Bounds on the magnetization of the Hubbard model of poly(p-phenylene sulfide)

An infinite chain of C6H4S units is modelled by one π orbital on each of the sites A, B, C, D, E, F (carbon); G (sulfur). Each cell's bonds, with the far end's cell offset in brackets, are of three types:
  α: A–B, A–F, C–D, D–E, with t = 2.4
  β: B–C, E–F, with t = 2.4
  γ: D–G, G–A(1), with t = 1.7
Coordination numbers are 3 for A and D, and 2 for B, C, E, F and G.

  H = −Σ_bonds t T_ij + Σ_sites (U/2) q_i²,

with T_ij = Σ_σ (c†_iσ c_jσ + h.c.) and q_i = n_i − Z_i. Here U = 8; Z = 1 on A, B, C, D, E and F; Z = 2 on G. Energies are in eV. There are n = 8/7 electrons per site, or 8 per cell. Let m be twice the total Sᶻ per site, and e(m) the lowest energy per site at that m. How large can m be in a ground state, with and without a field term −b m?

Bounds are rounded outwards (lower ones down, upper ones up), the lines' intercepts down and trial values Φ up. Percentages come from the printed numbers, and the percentage of saturation is rounded up.

Lower bounds come from Anderson's argument. In a symmetry-averaged state equivalent terms have equal means, so one cell of H − μ Σ q_i − 2bSᶻ has the same mean as any cluster operator h with the same total coefficient for each type of term. That mean is at least the lowest level of h over all particle numbers. The equivalent sites are A ~ D and B ~ C ~ E ~ F. The coefficients are optimized on the sites B0 C0 D0 G0, and then on G0 A1 B1 C1 D1 E1 F1 G1, in 7 s a point. Sites are named by position, so B1 is site B of cell 1. Upper bounds are from matrix-product states of bond dimension up to 56. The gap between the two is given relative to the energy 1.5243 that the lowest trial state gains over uncorrelated sites, filled at random so as to minimize just the on-site terms. These have energy 0.

At m = 1/7, with sites numbered from 1 as listed, the coefficients on four sites, at μ = 0.48 and b = 0.75, round to
  h = −9.6 T_23 − 4.8 T_12 − 3.4 T_34 + 8 q_3² − 0.23 q_1² + 16.23 q_2² + 4 q_4² − 0.96 q_3 − 0.11 q_1 − 1.81 q_2 − 0.48 q_4 − 3 Sᶻ_3 + 0.58 Sᶻ_1 − 6.58 Sᶻ_2 − 1.5 Sᶻ_4.
With 0, 1, 2, … electrons the lowest levels are about 43.84, 16.10, 1.56, −9.93, −13.682, −13.687, −13.44, −3.42, 21.12. The proved minimum gives e ≥ [−13.6871 + 0.75]/7 ≥ −1.8482. A separate certificate, not shown, has less rounded coefficients, and its own minimum over all particle numbers gives −1.8469.

At m = 5/7, the coefficients on four sites, at μ = −0.28 and b = 2.71, round to
  h = −9.6 T_23 − 4.8 T_12 − 3.4 T_34 + 8 q_3² + 1.42 q_1² + 14.58 q_2² + 4 q_4² + 0.56 q_3 + 0.54 q_1 + 0.58 q_2 + 0.28 q_4 − 10.84 Sᶻ_3 − 5.01 Sᶻ_1 − 16.67 Sᶻ_2 − 5.42 Sᶻ_4.
The levels are about 37.76, 8.59, −6.74, −13.77, −17.244, −17.258, −14.41, −4.52, 25.68. The proved minimum gives e ≥ [−17.2577 + 2.71 × 5]/7 ≥ −0.5297. A separate certificate with less rounded coefficients gives −0.5280.

The table's other lower bounds, including all those on 8 sites, come from separate certificates that are not shown. Unless stated otherwise, what follows uses the better lower bound in each row. Full polarization is m = 6/7. Each certificate holds at every m, as a line of slope b below e(m).
m | lower bound, 4 sites | lower bound, 8 sites | upper bound | gap | the better bound's line
0 | −1.9049 | −1.5439 | −1.5243 | 1.3% | −1.5439
1/7 | −1.8469 | −1.3974 | −1.3683 | 1.9% | −1.5562 + 1.111m
2/7 | −1.6810 | −1.2343 | −1.2101 | 1.6% | −1.6203 + 1.351m
3/7 | −1.3008 | −1.0142 | −0.9885 | 1.7% | −1.6802 + 1.554m
4/7 | −0.9148 | −0.7859 | −0.7645 | 1.4% | −1.8311 + 1.829m
5/7 | −0.5280 | −0.4620 | −0.4397 | 1.5% | −2.092 + 2.282m
6/7 | −0.1176 | −0.1127 | −0.1122 | 0.033% | –
At full polarization any large enough b will do, so no line is listed.

Without a field, no line may lie above a trial energy at the ground state's m. Here the state with m = 0 reaches −1.5243, so m ≤ (−1.5243 + 1.5562)/1.111 ≤ 0.03. That is 4% of saturation at most. By convexity and spin reversal e(0) is the minimum, so full polarization costs at least −0.1127 + 1.5243 = 1.4116 and at most −0.1122 + 1.5439 = 1.4317 eV per site. To beat the state with m = 5/7, saturation needs b ≥ (−0.1127 + 0.4397)/(1/7) ≥ 2.289.

In a field, m minimizes e − bm. A line a + sm and a trial value Φ of e − bm then require a + (s − b)m ≤ Φ.
  At b = 0.5 the state with m = 0 reaches −1.5243, so m ≤ (−1.5243 + 1.5562)/(1.111 − 0.5) ≤ 0.06.
  At b = 0.9 the state with m = 0 reaches −1.5243, so m ≤ (−1.5243 + 1.5562)/(1.111 − 0.9) ≤ 0.16.
  At b = 1.4 the state with m = 2/7 reaches −1.6101, so m ≥ (−1.6101 + 1.5562)/(1.111 − 1.4) ≥ 0.18 and m ≤ (−1.6101 + 1.6802)/(1.554 − 1.4) ≤ 0.46.
  At b = 1.8 the state with m = 4/7 reaches −1.7930, so m ≥ (−1.7930 + 1.6802)/(1.554 − 1.8) ≥ 0.45 and m ≤ (−1.7930 + 2.0920)/(2.282 − 1.8) ≤ 0.63.

Convexity also brackets the field that holds a given m between chords:
  m = 1/7: b ≥ (−1.3974 + 1.5243)/(1/7) ≥ 0.88 and b ≤ (−1.2101 + 1.3974)/(1/7) ≤ 1.32
  m = 2/7: b ≥ (−1.2343 + 1.5243)/(2/7) ≥ 1.01 and b ≤ (−0.7645 + 1.2343)/(2/7) ≤ 1.65
  m = 3/7: b ≥ (−1.0142 + 1.2101)/(1/7) ≥ 1.37 and b ≤ (−0.7645 + 1.0142)/(1/7) ≤ 1.75
  m = 4/7: b ≥ (−0.7859 + 1.2101)/(2/7) ≥ 1.48 and b ≤ (−0.1122 + 0.7859)/(2/7) ≤ 2.36
  m = 5/7: b ≥ (−0.4620 + 0.7645)/(1/7) ≥ 2.11 and b ≤ (−0.1122 + 0.4620)/(1/7) ≤ 2.45